The one-dimensional soft-Coulomb model of [Li–H–H–H]²⁺

Four electrons on a continuous line repel by w(r) = 1/√(r² + 0.25), in atomic units. Fixed nuclei of charges 3, 1, 1 and 1 at x = −3, −1, 1 and 3 attract each with v(x) = −3/√((x + 3)² + 0.25) − 1/√((x + 1)² + 0.25) − 1/√((x − 1)² + 0.25) − 1/√((x − 3)² + 0.25). E is the lowest singlet. Nuclear repulsion is not included.

Bounds, including those on v and orbital energies, are rounded outwards (lower ones down, upper ones up). Gaps come from the printed numbers.

Cutting the line at ±9 with Neumann conditions can only lower E, and v ≥ −0.807 outside. With one, two, three or four electrons out there, their repulsion dropped and the rest bounded as below, the energy is at least −11.665 − 0.807 = −12.472, −9.067 − 2 × 0.807 = −10.681, −5.226 − 3 × 0.807 = −7.647 or −4 × 0.807 = −3.228. So a lower bound for |x| < 9 holds on the whole line, up to −12.472.

At the nuclei, v(−3) = −6 − 1/√4.25 − 1/√16.25 − 1/√36.25 = −6.899, v(−1) = −3/√4.25 − 2 − 1/√4.25 − 1/√16.25 = −4.188, v(1) = −3/√16.25 − 1/√4.25 − 2 − 1/√4.25 = −3.714 and v(3) = −3/√36.25 − 1/√16.25 − 1/√4.25 − 2 = −3.231. Inside the cuts, orbitals 1 to 5 have energies of at least −5.226, −3.549, −3.015, −2.605, −2.258. Dropping w gives E ≥ −2 × 5.226 − 2 × 3.549 = −17.550.

A preliminary trial state gives E ≤ −13.5. Bazley's inequality w ≥ P[P(w + c)⁻¹P]⁻¹P − c holds for any projection P and shift c > 0. If P keeps the orbital products with energy under the cutoff −13.5 + 6c, all others stay at or above −13.5, and a finite matrix gives the bound. Projected singly, the pairs in the orbitals (1,1,2,2), even or odd under exchange, would trade means for harmonic means:
pair | number | ⟨w⟩ | 1/⟨1/(w + 0.2)⟩ − 0.2
(1,1) even | 1 | 1.440 | 1.299
(1,2) odd | 3 | 0.712 − 0.090 ≈ 0.622 | 0.540
(1,2) even | 1 | 0.712 + 0.090 ≈ 0.802 | 0.617
(2,2) even | 1 | 1.035 | 0.782
First order is about −17.550 + 1.440 + 3 × 0.622 + 0.802 + 1.035 ≈ −12.407. The cutoff −12.3 keeps 117 singlets and gives −13.598. The best trial state's main configurations in the first eight orbitals have these uncertified weights.
orbitals | energy | in that matrix's lowest state | in the best trial state
(1,1,2,3) | −2 × 5.226 − 3.549 − 3.015 = −17.016 | 0.5223 | 0.5171
(1,1,2,4) | −2 × 5.226 − 3.549 − 2.605 = −16.606 | 0.1724 | 0.1695
(1,1,2,2) | −2 × 5.226 − 2 × 3.549 = −17.550 | 0.1204 | 0.1195
(1,1,3,3) | −2 × 5.226 − 2 × 3.015 = −16.482 | 0.0588 | 0.0607
(1,1,2,5) | −2 × 5.226 − 3.549 − 2.258 = −16.259 | 0.0596 | 0.0584
(1,1,3,5) | −2 × 5.226 − 3.015 − 2.258 = −15.725 | 0.0231 | 0.0239
(1,1,4,4) | −2 × 5.226 − 2 × 2.605 = −15.662 | 0.0115 | 0.0120
all others | – | 0.0319 | 0.0389

Rayleigh–Ritz with walls at ±9 gives upper bounds, and gaps are relative to w's effect, 4.02.
c | cutoff | Neumann states | lower | upper | gap | time
0.2 | −12.3 | 117 | −13.598 | −13.515 | 2.1% | 0.11 s
0.5 | −10.5 | 344 | −13.561 | −13.524 | 0.92% | 0.21 s
1 | −7.5 | 1424 | −13.542 | −13.528 | 0.35% | 1.4 s
So −13.542 ≤ E ≤ −13.528. Removing electrons in turn (the least spin is lowest, by Lieb–Mattis) leaves [Li–H–H–H]³⁺ in [−11.660, −11.648], costing 1.868 to 1.894, then [Li–H–H–H]⁴⁺ in [−9.06602, −9.06597], costing 2.58198 to 2.59403, then [Li–H–H–H]⁵⁺ in [−5.22525, −5.22524], costing 3.84072 to 3.84078.

Moving the four nuclei gives:
spacings | nuclear repulsion | that plus E
1, 1, 1 | 5w(1) + 4w(2) + 3w(3) = 7.3988 | [−9.458, −9.440]
1.5, 1.5, 1.5 | 5w(1.5) + 4w(3) + 3w(4.5) = 5.1401 | [−9.683, −9.658]
2, 2, 2 | 5w(2) + 4w(4) + 3w(6) = 3.9159 | [−9.627, −9.612]
2.5, 2.5, 2.5 | 5w(2.5) + 4w(5) + 3w(7.5) = 3.1563 | [−9.580, −9.541]
3.5, 3.5, 3.5 | 5w(3.5) + 4w(7) + 3w(10.5) = 2.2696 | [−9.495, −9.454]
So along this path the total has a local minimum between (1, 1, 1) and (2, 2, 2).